Cluster expansion of a lattice gas on the stuffed kagome lattice: how to share the energy among clusters

The infinite stuffed kagome lattice consists of the integer points (x, y), of type A where x and y are both even and B elsewhere, with metric R² = x² + xy + y². Each site has an occupation n = 0 or 1, and H = Σ V nᵢnⱼ + Σ W nᵢnⱼnₖ − Σ μ nᵢ, counting each pair once, with couplings labelled by symmetry class. W acts on every image of the equilateral triangle (0,0), (1,0), (0,1) (3/2 per site).

class | R² | example | pairs per site
1 | 1 | (0,0) to (1,0), A–B | 3/2
1′ | 1 | (1,0) to (0,1), B–B | 3/2

Bound the ground-state energy per site, E₀, for (V₁, V₁′, W, μ) = (3, 2, −2, 1), (−6, 2, 3, 2) and (3, 3, −1, 10).

With spatial averages θ = ⟨n⟩, P = ⟨nᵢnⱼ⟩ and T = ⟨nᵢnⱼnₖ⟩, the energy per site is E = (3/2)V₁P₁ + (3/2)V₁′P₁′ + (3/2)WT − (1/4)μθ_A − (3/4)μθ_B. If a cluster's energy ε averages to E over its symmetry images, then E₀ ≥ min ε. Equal shares divide each coefficient by the number of such terms in the cluster. Optimized shares, from a linear program, move weight between terms that are congruent under the lattice's symmetries. Consistent marginals also allow differences of congruent products that are not in H, which average to zero too. Every bound is checked exactly on all states. The clusters need not be nested, and a site's letter also stands for its value.

sites | cluster | terms in θ_A, θ_B, P₁, P₁′, T | states up to symmetry
7 | a (0,−1), b (1,−1), c (−1,0), d (0,0), e (1,0), f (−1,1), g (0,1) | 1, 6, 6, 6, 6 | 26
9 | a (0,0), b (1,0), c (2,0), d (0,1), e (1,1), f (2,1), g (0,2), k (1,2), l (2,2) | 4, 5, 10, 6, 6 | 168
12 | a (1,−1), b (2,−1), c (0,0), d (1,0), e (2,0), f (−1,1), g (0,1), k (1,1), l (2,1), m (−1,2), o (0,2), p (1,2) | 3, 9, 12, 12, 9 | 752

The 7-site cluster can be checked by hand. The table below lists its states up to symmetry, with their sums of the terms in θ_A, θ_B, P₁, P₁′, T, and their energies.
For (3, 2, −2, 1), equal shares for (θ_A, θ_B, P₁, P₁′, T) are (−1/4, −1/8, 3/4, 1/2, −1/2), which gives ε₁ ≥ −3/8.
For (−6, 2, 3, 2), equal shares are (−1/2, −1/4, −3/2, 1/2, 3/4), which gives ε₂ ≥ −23/4.
For (3, 3, −1, 10), equal shares are (−5/2, −5/4, 3/4, 3/4, −1/4), which gives ε₃ ≥ −4.

abcdefg | sums of its terms | 8ε₁ | 4ε₂ | 4ε₃
0000000 | 0, 0, 0, 0, 0 | 0 | 0 | 0
0000001 | 0, 1, 0, 0, 0 | −1 | −1 | −5
0000011 | 0, 2, 0, 1, 0 | 2 | 0 | −7
0000110 | 0, 2, 0, 0, 0 | −2 | −2 | −10
0000111 | 0, 3, 0, 2, 0 | 5 | 1 | −9
0001000 | 1, 0, 0, 0, 0 | −2 | −2 | −10
0001001 | 1, 1, 1, 0, 0 | 3 | −9 | −12
0001011 | 1, 2, 2, 1, 1 | 8 | −11 | −12
0001110 | 1, 2, 2, 0, 0 | 8 | −16 | −14
0001111 | 1, 3, 3, 2, 2 | 13 | −13 | −12
0010100 | 0, 2, 0, 0, 0 | −2 | −2 | −10
0010101 | 0, 3, 0, 1, 0 | 1 | −1 | −12
0010111 | 0, 4, 0, 3, 0 | 8 | 2 | −11
0011100 | 1, 2, 2, 0, 0 | 8 | −16 | −14
0011101 | 1, 3, 3, 1, 1 | 13 | −18 | −14
0011111 | 1, 4, 4, 3, 3 | 18 | −15 | −12
0110001 | 0, 3, 0, 0, 0 | −3 | −3 | −15
0110011 | 0, 4, 0, 2, 0 | 4 | 0 | −14
0110110 | 0, 4, 0, 2, 0 | 4 | 0 | −14
0110111 | 0, 5, 0, 4, 0 | 11 | 3 | −13
0111001 | 1, 3, 3, 0, 0 | 13 | −23 | −16
0111011 | 1, 4, 4, 2, 2 | 18 | −20 | −14
0111110 | 1, 4, 4, 2, 2 | 18 | −20 | −14
0111111 | 1, 5, 5, 4, 4 | 23 | −17 | −12
1110111 | 0, 6, 0, 6, 0 | 18 | 6 | −12
1111111 | 1, 6, 6, 6, 6 | 28 | −14 | −10

For (3, 2, −2, 1), take particles only where x − y ≡ 0 mod 3 (12-site √3×√3 cell). Its moments (θ_A, θ_B, P₁, P₁′, T) are (1/3, 1/3, 0, 0, 0), so E₀ ≤ −1/3. The table gives a lowest state of each cluster under equal shares, and its lower bounds. Gaps, in brackets, are relative to the ordering energy (a uniformly random configuration’s energy minus this one’s), 1 + 1/3 = 4/3. Consistent marginals gain nothing over optimized shares on these clusters. An entry “same” repeats the bound to its left.

sites | lowest state | equal | optimized
7 | 0110001 | −3/8 (3.1%) | same
9 | 001100010 | −29/80 (2.2%) | −1/3
12 | 000101001010 | −1/3 | same

So E₀ = −1/3. On 9 sites equal shares pick 001100010, which, averaged over the cluster's symmetries, gives ⟨e⟩ = 0 but ⟨b⟩ = 1/2, although these are congruent.

For (−6, 2, 3, 2), take vacancies only at (1,1), with periods (2,0), (0,2) (4-site cell). Its moments are (1, 2/3, 2/3, 1/3, 1/3), so E₀ ≤ −5. Gaps, in brackets, are relative to the ordering energy, −31/16 + 5 = 49/16. Consistent marginals gain nothing over optimized shares on these clusters.

sites | lowest state | equal | optimized
7 | 0111001 | −23/4 (24%) | same
9 | 111101111 | −32/5 (46%) | −5
12 | 011111001111 | −11/2 (16%) | −5

So E₀ = −5. On 9 sites equal shares pick 111101111, which gives ⟨ce⟩ = 0 but ⟨ab⟩ = 1.

For (3, 3, −1, 10), take vacancies only where x − y ≡ 0 mod 3 (12-site √3×√3 cell). Its moments are (2/3, 2/3, 1/3, 1/3, 0), so E₀ ≤ −11/3. Gaps, in brackets, are relative to the ordering energy, −47/16 + 11/3 = 35/48. Consistent marginals gain nothing over optimized shares on these clusters.

sites | lowest state | equal | optimized
7 | 0111001 | −4 (46%) | same
9 | 010101010 | −9/2 (114%) | −11/3
12 | 111011001111 | −33/8 (63%) | −11/3

So E₀ = −11/3. On 9 sites equal shares pick 010101010, which gives ⟨be⟩ = 0 but ⟨bd⟩ = 1.

The linear programs for the two largest clusters took 0.07 s on 9 sites and 0.3 s on 12 sites.